Bazley against Temple for masses 1.2, 1 and 20 and charges −3/4, −1 and 2

In the 3D continuum (ħ = 1), three particles with masses 1.2, 1 and 20 and charges −3/4, −1 and 2 have
H = 5p₁²/12 + p₂²/2 + p₃²/40 + 3/(4r₁₂) − 3/(2r₁₃) − 2/r₂₃.
E is the bottom of the spectrum at zero total momentum.

Final and intermediate bounds are rounded outwards (lower ones down, upper ones up), with the masses around a fixed centre rounded up. Gaps come from the printed bounds.

1. Bazley's projection. Since p₃² = (p₁ + p₂)² = −p₁²/4 + p₂²/5 + 0.8((5/4)p₁ + p₂)², the kinetic energy is at least that of masses 1.22 and 0.991 around a fixed centre. Without 3/(4r₁₂) the ground state is exp(−1.83r₁₃ − 1.982r₂₃), at −1.3725 − 1.982 = −3.3545, and the next level is 1.029375 higher. That alone gives E ≥ −3.3545. The bare ground state has ⟨r₁₂⟩ = 3/3.66 + 3/3.964 − (3·1.83² + 7·1.83·1.982 + 3·1.982²)/(2·3.812³) ≤ 1.151, so by Cauchy–Schwarz 3/(4r₁₂) is at least (3/4)/1.151 times its projector. That lifts this one state and leaves the next level where it is.
E ≥ −3.3545 + min((3/4)/1.151, 1.029375) ≥ −2.7029. It also shows that H's second level is at least −2.3252.

2. Screened exponents. For ψ = exp(−1.3r₁₃ − 1.8r₂₃),
Hψ/ψ = −29369/12000 − 211/(600r₁₃) − 0.11/r₂₃ + 3/(4r₁₂) − 0.117·cos θ, with θ the angle at 3.
1/r₁₃ has mean and standard deviation 1.3, and 1/r₂₃ has 1.8; cos θ has mean 0 and variance 1/3. These are independent. Particle 2's cloud has the potential 1/r − (1.8 + 1/r)e^(−3.6r), and ⟨1/r₁₂²⟩ = ∫k dk/((1 + k²/6.76)(1 + k²/12.96))².
⟨1/r₁₂⟩ = 1.3·1.8·(1.3² + 3·1.3·1.8 + 1.8²)/3.1³ ≈ 0.938639
⟨1/r₁₂²⟩ = 2·2.34²·4.93/1.55² − 8·2.34⁴·ln(1.8/1.3)/1.55³ ≈ 1.51148, so Var(1/r₁₂) ≈ 0.63044
⟨1/(r₁₂r₁₃)⟩ = 1.3²·1.8·4.9/3.1² ≈ 1.55107, so their covariance is about 0.33084
⟨1/(r₁₂r₂₃)⟩ = 1.8²·1.3·4.4/3.1² ≈ 1.92849, so their covariance is about 0.23894
⟨cos θ/r₁₂⟩ = 2.34²/3.1³ ≈ 0.18380
H's mean is −29369/12000 − (211/600)·1.3 − 0.11·1.8 + (3/4)·0.938639, between −2.3987 and −2.3986, so E ≤ −2.3986. Its variance, about ((211/600)·1.3)² + (0.11·1.8)² + 0.117²/3 + (9/16)·0.63044 − 0.5275·0.33084 − 0.165·0.23894 − 0.1755·0.18380, is at most 0.3612.
Temple's inequality, mean − variance/(second level − mean), gives E ≥ −2.3987 − 0.3612/(2.3986 − 2.3252) ≥ −7.3197.

Result: −2.7029 ≤ E ≤ −2.3986. Relative to the trial state's total binding, 2.3986, the gaps are 39.9% (no repulsion), 12.7% (Bazley) and 205% (Temple, screened exponents). A large basis gives −2.4272 (uncertified), 0.2757 above the lower bound and 0.0286 below the upper. By Eckart's inequality, the ground state's weight in exp(−1.3r₁₃ − 1.8r₂₃) is at least (2.3986 − 2.3252)/(2.7029 − 2.3252) ≥ 0.19.